Barta's bound for the XXZ model on a 17-site fragment of the kagome lattice

For 17 spins 1/2, H = Σ (−SᵢˣSⱼˣ − SᵢʸSⱼʸ + SᵢᶻSⱼᶻ) over 25 bonds: the path 5–6–…–9, 1–2, 1–4, 2–4, 3–5, 3–6, 4–7, 4–8, 6–10, 7–10, 8–11, 9–11, 10–13, 10–14, 11–15, 12–13, 12–16, 13–14, 13–16, 14–15, 14–17, 15–17. Bound the lowest energy E with total Sᶻ = 1/2, and the step from E to the lowest energy with Sᶻ = 3/2.

Bounds are rounded outwards (lower ones down, upper ones up) unless marked “about”. Errors and the step's range come from the printed bounds.

Every exchange element is −1/2, though the graph has odd loops, so E ≥ min Hψ/ψ for any ψ > 0 on the 24,310 configurations with 8 spins down. If a counts antiparallel bonds, ψ = 1 has Hψ/ψ = 6.25 − a. As a is at most 17 and averages 25×2×8×9/(17×16) = 225/17, −10.75 ≤ E ≤ −6.985.

Take ψ = tᵃ with t = 1.26. Exchanging an antiparallel bond's spins adds −½t^(the change in a) to the diagonal energy. The worst configuration at each a:
a | configurations | down spins of the worst | Hψ/ψ
17 | 2120 | {1,3,4,6,9,12,14,15} | −2.25 − ½(12 + 2t⁻¹ + 3t⁻²) ≥ −9.989
16 | 1970 | {1,3,4,6,10,11,12,15} | −1.75 − ½(4t + 9 + 3t⁻²) ≥ −9.715
15 | 3932 | {1,6,7,9,10,11,12,17} | −1.25 − ½(5t² + 8 + 2t⁻¹) ≥ −10.013
14 | 3608 | {1,2,6,7,10,11,12,15} | −0.75 − ½(5t² + 4t + 5) ≥ −9.739
13 | 3942 | {1,2,3,9,10,11,13,14} | −0.25 − ½(t⁴ + 7t² + 2t + 3) ≥ −9.827
12 | 3381 | {1,2,3,6,9,10,13,14} | 0.25 − ½(t⁴ + t³ + 7t² + t + 2) ≥ −9.198
11 | 2034 | {1,2,9…14} | 0.75 − ½(2t⁴ + 5t² + 2t + 2) ≥ −8.000
10 | 1796 | {4,7,8,9,10,13,14,17} | 1.25 − ½(2t⁴ + 2t³ + 4t² + 2t) ≥ −7.707
9 | 700 | {6…13} | 1.75 − ½(4t⁴ + 3t² + 2) ≥ −6.673
8 | 601 | {1,2,4,7,8,10,13,14} | 2.25 − ½(2t⁴ + 2t³ + 4t²) ≥ −5.447
7 | 120 | {3,5,8,9,11,12,13,16} | 2.75 − ½(5t⁴ + 2t²) ≥ −5.139
6 | 76 | {1…5,12,13,16} | 3.25 − ½(4t⁴ + 2t²) ≥ −3.379
5 | 22 | {3,5…11} | 3.75 − ½(5t⁴) ≥ −2.552
4 | 8 | {1…7,10} | 4.25 − ½(4t⁴) ≥ −0.791
So E ≥ −10.013. Raising t worsens the row a = 15, and lowering it a = 17. Numerically, those values of a hold 16% and 49% of the true state's weight.

For comparison, H is half the sum of the stars of 2, 3 and 4 bonds around every site, with the minima −(2 + 2)/4, −(3 + 2)/4 and −(4 + 2)/4, so E ≥ ½(−8×1 − 2×1.25 − 7×1.5) = −10.5.

The eigenvector certifies −9.05609 ≤ E ≤ −9.05608. Barta's and Rayleigh's bounds, each optimized, with parameters counted after symmetry and errors relative to that upper end:
  tᵃ (1 parameter): −9.996 (10%) and −8.762 (3.2%)
  a factor per bond and site (20 parameters, 0.2 s): −9.623 (6.3%) and −8.981 (0.83%)
  + pairs at distance 2 (33 parameters, 0.8 s): −9.315 (2.9%) and −9.041 (0.17%)
  + all pairs (50 parameters, 1 s): −9.192 (1.5%) and −9.0526 (0.038%)
Rayleigh's best t is about 1.488, and at its unrounded value Barta's bound is about −13.4.

With 7 spins down, such functions give [−8.959, −8.7473]. So by them alone the step lies between −8.959 + 9.0526 = 0.0936 and −8.7473 + 9.192 = 0.4447. That sector's eigenvector certifies [−8.75248, −8.75247], and the two eigenvectors narrow the difference to [0.3036, 0.30362].